A strict-correlation bound on the ground state of two electrons hopping on 5 sites of a honeycomb lattice

A finite lattice model has two spin-polarized electrons, at most one per site. Along two unit vectors at 60°, the sites are A (2,0), B (2,1), C (1,2), D (1,3), E (0,4):

  A
   B
  C
   D
  E

The softened Coulomb pair energy 180/(r + 1) is rounded to w = 90, 66, 49, 40 at squared distances r² = 1, 3, 7, 12. With n_i counting the particles on site i, the Hamiltonian is Ĥ = T + W, where W is the total repulsion and T hops with amplitude −t = −30 along the bonds AB, BC, CD, DE. E₀ is its lowest eigenvalue.

Bounds are rounded outwards (lower ones down, upper ones up). Gaps come from the printed numbers.

The pair energies are
   B  C  D  E
A 90 66 49 40
B    90 66 49
C       90 66
D          90

Upper bounds. Without hopping, the best configuration (list of occupied sites) is AE, with repulsion 40, so E₀ ≤ 40. A trial vector from diagonalizing 10 states gives E₀ ≤ −22.966, with ⟨n⟩ = A 0.47, B 0.44, C 0.18, D 0.44, E 0.47. Gaps are relative to the 62.966 that hopping gains.

Lower bounds. For any potential u, Ĥ = (T + Σ u_i n_i) + (W − Σ u_i n_i). The first part describes free fermions, and is at least the sum of its lowest filled levels, which are rounded down here. The second is classical, and is at least its minimum over the 10 configurations.
1. Take u = 0. The filled levels sum to −51.962 − 30.000 = −81.962. The classical minimum is 40, at AE. So E₀ ≥ −41.962 (gap 30%).
2. Take the mean field of the trial occupations, Σ_{j≠i} w_ij ⟨n_j⟩, rounded and shifted: u = (0, 19, 49, 19, 0). The filled levels sum to −31.699 − 21.969 = −53.668. The classical minimum is 66 − 49 = 17, at AC (tied with CE). So E₀ ≥ −36.668 (gap 22%).
3. Maximize over u, which is Kohn–Sham theory with the strictly correlated functional, and round: u = (0, 17, 34, 17, 0). The filled levels sum to −34.907 − 22.681 = −57.588. The classical minimum is 66 − 34 = 32, at AC (tied with AD, BD, BE and CE). So E₀ ≥ −25.588 (gap 4.2%).

Before u is rounded, mixtures of the free ground states and of the classical minima share one density, A 0.49, B 0.42, C 0.18, D 0.42, E 0.49 (uncertified). The determinant of the filled levels is itself a trial state, with energy at most −22.6. The gap of 2.622 has two sources: the trial vector lies 0.282 above step 3's sum of levels and 2.340 above its classical minimum. Eight of the vector's likeliest configurations are
configuration | repulsion W | Σu | W − Σu above its minimum | probability
AD | 49 | 17 | 0 | 0.216
BE | 49 | 17 | 0 | 0.216
AE | 40 | 0 | 8 | 0.196
BD | 66 | 34 | 0 | 0.188
AC | 66 | 34 | 0 | 0.057
CE | 66 | 34 | 0 | 0.057
BC | 90 | 51 | 7 | 0.032
CD | 90 | 51 | 7 | 0.032

Changing the hopping, with u optimized anew and each gap relative to that hopping's gain:
t | E₀ ≥, with u = 0 | E₀ ≥, best u | E₀ ≤ | gap
2 | 34.5 | 39.1377 | 39.1490 | 1.3%
5 | 26.3 | 35.222 | 35.444 | 4.9%
20 | −14.7 | 0.20 | 2.63 | 6.5%
30 | −42.0 | −25.588 | −22.966 | 4.2%
50 | −96.7 | −78.61 | −76.05 | 2.2%
200 | −506.5 | −486.65 | −483.97 | 0.51%